Beyond T2 with three-electron density matrices: oxazole (C₃H₃NO) with C3–H3 at 1.8 Å, (8e, 7o)

The model geometry is planar Cs, with these bond lengths in Å: C1–C2 1.36; C1–N 1.37; C2–O 1.35; C3–O 1.34; C3–N 1.29; C1–H1 1.07; C2–H2 1.07; C3–H3 1.07. Angles: N–C1–C2 108°, O–C2–C1 108°, H1–C1–C2 130°, H2–C2–C1 134°, H3–C3–N 126°. From there C3–H3 is set to 1.8 Å, the pieces moving rigidly. H is the Coulomb Hamiltonian of 8 electrons in the 7 natural orbitals of a ¹A′ CASSCF/6-31G solution, with 14 inner orbitals (14 a′) kept full. This finite model is defined by its integrals in double precision, and its lower bounds say nothing about the continuum.

Orbitals (Cs labels; main atomic weights):
1 (a″): π(C–O); O 2p 84%, C2 2p 9%
2 (a″): π(C1–C2, C1–N); C1 2p 40%, N 2p 38%
3 (a″): π(C1–C2, C3–N); C3 2p 35%, C2 2p 32%, N 2p 20%
4 (a′): σ(C3–H3); H3 1s 46%, C3 2p 35%
5 (a′): σ*(C3–H3); H3 1s 54%, C3 2p 26%
6 (a″): π*(C–C, C–O, C–N); C3 2p 40%, C2 2p 24%, N 2p 16%
7 (a″): π*(C–C, C–N); C1 2p 40%, N 2p 27%, C2 2p 22%

The determinant Φ with occupations |2222000⟩ lies at −244.3556 hartree. E is H's lowest singlet eigenvalue, in millihartree (mEh) from there, and −E will be called the correlation energy. How much of the gap that the two-electron conditions leave do the four three-electron conditions close, and which of them matter?

Energy bounds are rounded outwards (lower ones down, upper ones up). The gaps and percentages that follow come from the printed numbers, except the last sentence's shares, which are rounded to add up to 100%.

⟨H⟩ is linear in the one- and two-electron density matrices (the moments), so its minimum under conditions that every state obeys is a lower bound, here certified in interval arithmetic. The minimizing moments are called the optimum. With annihilators a, occupations n = a†a and their total N, ⟨B†B⟩ ≥ 0 for any linear combination B of monomials aa (D), a†a† (Q) or a†a (G). For aaa (T1) or a†aa (T2), the three-electron terms cancel in ⟨B†B + BB†⟩ ≥ 0. The moments are spin-invariant, and obey the sum rules ⟨X(N − 8)⟩ = ⟨XS_z⟩ = 0 for X = 1 or a†a.

Full CI (260 ¹A′ functions) gives a state Ψ with the leading weights |2222000⟩ 0.850, |2220200⟩ 0.061, |2112011⟩ 0.028, |2202020⟩ 0.021, |2022002⟩ 0.0092, |2211110⟩ 0.0067. Ψ proves E ≤ −116.3980 and is numerically exact, so a lower bound's gap to that is its own slack. With two-electron moments alone:
conditions | E ≥ | gap | gap over −E | seconds
DQG | −126.96 | 10.562 | 9.1% | 0.2
DQG+T1 | −119.16 | 2.762 | 2.4% | 0.3
DQG+T1+T2 | −116.765 | 0.367 | 0.32% | 1.9

T1 and T2 each ask only that a sum of two squares be positive. With three-electron moments as further unknowns, each square can be held positive alone: ⟨B†B⟩ ≥ 0 for B of type aaa (D3) and a†a†a† (Q3), which add up to T1, and a†aa (E3) and a†a†a (F3), which add up to T2. The sum rules, now also with X = a†a†aa, tie the 56 electron triples to the 28 pairs. The unknowns grow from 365 to 3,903, and the new conditions are matrices of these sizes, by spatial symmetry.
operators | a′ | a″
D3, Q3, spin 1/2 | 52 | 60
D3, Q3, spin 3/2 | 20 | 15
E3, F3, spin 1/2 | 158 | 185
E3, F3, spin 3/2 | 72 | 75

Each line below adds some of them to DQG+T1+T2. An eigenvalue is the least value of a condition's mean square over B with coefficients of norm 1, and the last column has those below −10⁻⁵ of the conditions left out, at the optimum found. That optimum is uncertified. Its three-electron moments do not enter ⟨H⟩ and need not be unique, so one violated inequality can sometimes be mended at no cost, even where the whole condition cannot.
added | E ≥ | gap over −E | share of the DQG+T1+T2 gap closed | seconds | eigenvalues
D3 and Q3 | −116.755 | 0.31% | 2.7% | 44 | E3 −0.0035, F3 −0.0031
E3 | −116.5335 | 0.12% | 63% | 45 | Q3 −0.0010, F3 −0.0014
F3 | −116.4401 | 0.036% | 89% | 47 | D3 −0.00071, Q3 −0.00003, E3 −0.00095
E3 and F3 | −116.4155 | 0.015% | 95% | 49 | Q3 −0.00001
all four | −116.4139 | 0.014% | 96% | 53 | –

With D3 and Q3, the optimum violates E3, for example on orbitals 4 [σ(C3–H3)], 5 [σ*(C3–H3)] and 6 [π*(C–C, C–O, C–N)]. Take B₁ = a†₅↓a₆↑a₄↑ and B₂ = a†₄↓a₆↑a₅↑.
rounded mean of | Ψ | optimum
B₁†B₁ = n₄↑(1−n₅↓)n₆↑ = n₄↑n₆↑ − n₄↑n₅↓n₆↑ | 0.04218 | 0.04319
B₂†B₂ = (1−n₄↓)n₅↑n₆↑ | 0.00346 | 0.00250
B₁†B₂ = −n₆↑a†₄↑a†₄↓a₅↓a₅↑ | 0.01198 | 0.01146
In the last column the cross term's size exceeds the Cauchy–Schwarz limit √(0.04319×0.00250) = 0.01039. For B = B₁ − 3B₂, ⟨B†B⟩ = 0.04319 + 9×0.00250 − 6×0.01146 = −0.00307, against 0.00144 in Ψ. T2 lets this pass, because the optimum's ⟨BB†⟩ is about 6.6, which makes up for it. Imposing this 2×2 block alone gives E ≥ −116.753, closing 0.6% of the gap of that rung.

With E3, the optimum violates F3, for example on orbitals 1 [π(C–O)], 3 [π(C1–C2, C3–N)], 4 [σ(C3–H3)], 5 [σ*(C3–H3)] and 6 [π*(C–C, C–O, C–N)]. Take B₁ = a†₅↑a†₅↓a₁↓, B₂ = a†₄↑a†₄↓a₁↓ and B₃ = a†₁↑a†₃↑a₆↑.
rounded mean of | Ψ | optimum
B₁†B₁ = n₁↓(1−n₅↑)(1−n₅↓) = n₁↓ − n₁↓n₅↑ − n₁↓n₅↓ + n₁↓n₅↑n₅↓ | 0.92007 | 0.91973
B₂†B₂ = n₁↓(1−n₄↑)(1−n₄↓) | 0.06696 | 0.06684
B₃†B₃ = (1−n₁↑)(1−n₃↑)n₆↑ | 0.00046 | 0.00050
B₁†B₂ = n₁↓a†₄↑a†₄↓a₅↓a₅↑ | −0.24784 | −0.24773
B₁†B₃ = a†₁↓a₅↓a₅↑a†₁↑a†₃↑a₆↑ = −a†₁↑a†₁↓a†₃↑a₆↑a₅↓a₅↑ | −0.00048 | −0.00118
B₂†B₃ = a†₁↓a₄↓a₄↑a†₁↑a†₃↑a₆↑ = −a†₁↑a†₁↓a†₃↑a₆↑a₄↓a₄↑ | 0.00011 | −0.00020
For B = 3B₁ + 11B₂ + 8B₃, the last column gives ⟨B†B⟩ = 9×0.91973 + 121×0.06684 + 64×0.00050 − 66×0.24773 − 48×0.00118 − 176×0.00020 = −0.04481, against 0.05111 in Ψ. T2 lets this pass, because the optimum's ⟨BB†⟩ is about 60, which makes up for it. Imposing this 3×3 block alone gains next to nothing.

With F3, the optimum violates E3, for example on orbitals 3 [π(C1–C2, C3–N)], 4 [σ(C3–H3)], 5 [σ*(C3–H3)], 6 [π*(C–C, C–O, C–N)] and 7 [π*(C–C, C–N)]. Take B₁ = a†₇↓a₄↓a₄↑, B₂ = a†₇↓a₅↓a₅↑, B₃ = a†₃↓a₇↑a₆↓ and B₄ = a†₃↑a₇↑a₆↑.
rounded mean of | Ψ | optimum
B₁†B₁ = n₄↑n₄↓(1−n₇↓) = n₄↑n₄↓ − n₄↑n₄↓n₇↓ | 0.89051 | 0.89039
B₂†B₂ = n₅↑n₅↓(1−n₇↓) | 0.06469 | 0.06472
B₃†B₃ = (1−n₃↓)n₆↓n₇↑ | 0.00560 | 0.00560
B₄†B₄ = (1−n₃↑)n₆↑n₇↑ | 0.00348 | 0.00347
B₁†B₂ = (1−n₇↓)a†₄↑a†₄↓a₅↓a₅↑ | −0.23978 | −0.23982
B₁†B₃ = a†₄↑a†₄↓a₇↓a†₃↓a₇↑a₆↓ = −a†₃↓a†₄↑a†₄↓a₇↓a₇↑a₆↓ | 0.00080 | 0.00064
B₁†B₄ = a†₄↑a†₄↓a₇↓a†₃↑a₇↑a₆↑ = −a†₃↑a†₄↑a†₄↓a₇↓a₇↑a₆↑ | 0.00080 | 0.00064
B₂†B₃ = a†₅↑a†₅↓a₇↓a†₃↓a₇↑a₆↓ = −a†₃↓a†₅↑a†₅↓a₇↓a₇↑a₆↓ | −0.00025 | 0.00039
B₂†B₄ = a†₅↑a†₅↓a₇↓a†₃↑a₇↑a₆↑ = −a†₃↑a†₅↑a†₅↓a₇↓a₇↑a₆↑ | −0.00025 | 0.00039
B₃†B₄ = −n₇↑a†₃↑a†₆↓a₆↑a₃↓ | −0.00195 | −0.00196
For B = 3B₁ + 11B₂ − 2B₃ − 3B₄, the last column gives ⟨B†B⟩ = 9×0.89039 + 121×0.06472 + 4×0.00560 + 9×0.00347 − 66×0.23982 − 12×0.00064 − 18×0.00064 − 44×0.00039 − 66×0.00039 − 12×0.00196 = −0.01548, against 0.05042 in Ψ. T2 lets this pass, because the optimum's ⟨BB†⟩ is about 15, which makes up for it. Imposing this 4×4 block alone gains next to nothing.

The optima can be compared with Ψ. In this selection, n with no arrow counts both spins, and S is an orbital's spin.
rounded mean of | Ψ | all four | DQG+T1+T2 | DQG
n₁ | 1.993 | 1.993 | 1.993 | 1.988
n₂ | 1.939 | 1.939 | 1.938 | 1.928
n₃ | 1.896 | 1.896 | 1.895 | 1.883
n₄ | 1.856 | 1.856 | 1.855 | 1.850
n₅ | 0.144 | 0.144 | 0.145 | 0.162
n₆ | 0.100 | 0.100 | 0.101 | 0.113
n₇ | 0.072 | 0.072 | 0.073 | 0.076
a†₅↑a†₅↓a₄↓a₄↑ | −0.249 | −0.249 | −0.248 | −0.251
a†₆↑a†₆↓a₃↓a₃↑ | −0.147 | −0.147 | −0.147 | −0.144
a†₇↑a†₇↓a₂↓a₂↑ | −0.101 | −0.101 | −0.101 | −0.131
S₂·S₃ | −0.019 | −0.019 | −0.019 | −0.014
S₆·S₇ | −0.018 | −0.018 | −0.018 | −0.011

So −116.4139 ≤ E ≤ −116.3980. The three-electron conditions divide the gap by about 0.367/0.0159 = 23, for 28 times the run time. What is left is the sum of the certificate's squares in Ψ. In the one found, before rounding, F3 holds 55%, E3 holds 39%, Q3 holds 5% and the others 1%.